A donor off centre in a square quantum well

An electron between hard walls at z = 0 and 1.5 has H = ½p² − 1/r, with r measured from z = 0.5625 on the axis, in effective atomic units. In the continuum, enclose E, the lowest level with L_z = −1, measured from (2/9)π².

Bounds are rounded outwards (lower ones down, upper ones up), with the costs Δ rounded down, and θ and the lowest K up. Percentages come from the printed bounds, and the one after “at most” is rounded up.

With ρ the distance in the plane, 1/r ≤ 1/ρ gives the two-dimensional level n = 3/2, E ≥ −2/9.

Subband n is sin(nπz/1.5). The next six subbands, 2, 3, 4, 5, 6 and 7, cost 3, 8, 15, 24, 35 and 48 times (2/9)π² more than the lowest, or at least Δ = 6.57, 17.5, 32.8, 52.6, 76.7 and 105. Hydrogen's level n = 2 gives ⟨1/r⟩ ≤ √(2⟨K⟩)/2 for the whole kinetic energy K. The ratio of that bound to K's excess over the threshold falls as K grows. So in the higher subbands it is greatest at their lowest K, about 8.78, where it's √17.56/13.14 ≤ θ = 0.32. So 0.68Δ is left after the attraction. Let V(ρ) be the elements of 1/r from the lowest subband, with V₁ the diagonal one. Keeping that subband alone, the planar well of depth V₁ bounds E from above. Completing a square with each higher subband's remaining cost gives the deeper well W = V₁ + ΣV²/(0.68Δ), which bounds it from below. The table shows three of the V. Its W sums five, unrounded, and charges the rest of the variance to the sixth Δ.
ρ | 1/ρ | V₁ | V to 2 | V to 3 | V to 4 | variance of 1/r | W | 0.97/ρ + 0.009
0.06 | 16.7 | 5.81 | 2.5 | −1.5 | −2.4 | 19 | 7.72 | 16.2
0.1 | 10.0 | 4.70 | 1.7 | −1.1 | −1.4 | 7.0 | 5.56 | 9.71
0.2 | 5.00 | 3.28 | 0.85 | −0.57 | −0.50 | 1.3 | 3.48 | 4.86
0.3 | 3.33 | 2.53 | 0.48 | −0.34 | −0.21 | 0.40 | 2.60 | 3.24
0.5 | 2.00 | 1.74 | 0.19 | −0.15 | −0.046 | 0.062 | 1.75 | 1.95
0.9 | 1.11 | 1.05 | 0.051 | −0.041 | −0.0033 | 0.0044 | 1.05 | 1.09
2 | 0.500 | 0.494 | 0.0059 | −0.0049 | 2.6e-4 | 6.0e-5 | 0.494 | 0.494
3 | 0.333 | 0.331 | 0.0018 | −0.0015 | 1.1e-4 | 5.7e-6 | 0.331 | 0.332
5 | 0.200 | 0.200 | 4.0e-4 | −3.4e-4 | 3.0e-5 | 2.8e-7 | 0.200 | 0.203
8 | 0.125 | 0.125 | 9.8e-5 | −8.3e-5 | 7.6e-6 | 1.7e-8 | 0.125 | 0.130
The last column is proved to exceed W, so E ≥ −0.009 − 0.97²/(2·1.5²) ≥ −0.219. The mean squared separation along z is 2.25·(19/192 − 0.5/π²) ≈ 0.10867, so far out V₁ ≈ 1/ρ − 0.0543/ρ³.

Fine staircases put V₁'s level between −0.211419 and −0.211360, so E ≤ −0.211360. All the V² add up to the variance of 1/r in the lowest subband, so W's sum can stop after a few terms, with the remainder charged to the next Δ:
terms | next Δ | lower | gap/binding | seconds
0 | 6.57 | −0.211767 | 0.19% | 0.7
1 | 17.5 | −0.211673 | 0.15% | 0.7
2 | 32.8 | −0.211665 | 0.14% | 0.7
3 | 52.6 | −0.211664 | 0.14% | 0.7
5 | 105 | −0.211664 | 0.14% | 0.7
So one subband misses at most 0.15% of the binding energy, which is taken at the upper bound. The staircases' own error is 19% of the last gap.

The one-subband state has ⟨ρ⟩ ≈ 3.16 and ⟨V₁⟩ ≈ 0.407, and ⟨V²⟩/Δ is 8.5e-4/6.57 ≈ 1.3e-4 for 2, 4.5e-4/17.5 ≈ 2.6e-5 for 3, 1.6e-4/32.8 ≈ 4.9e-6 for 4, 7.1e-6/52.6 ≈ 1.3e-7 for 5 and 1.6e-5/76.7 ≈ 2.1e-7 for 6 (uncertified).

Scaling the whole geometry, with each E measured from its own subband:
width | θ | lower | upper | gap/binding
0.45 | 0.096 | −0.2207400 | −0.2206729 | 0.030%
0.9 | 0.2 | −0.217333 | −0.217231 | 0.047%
1.2 | 0.26 | −0.214577 | −0.214404 | 0.081%
1.5 | 0.32 | −0.211664 | −0.211360 | 0.14%
1.8 | 0.39 | −0.208740 | −0.208208 | 0.26%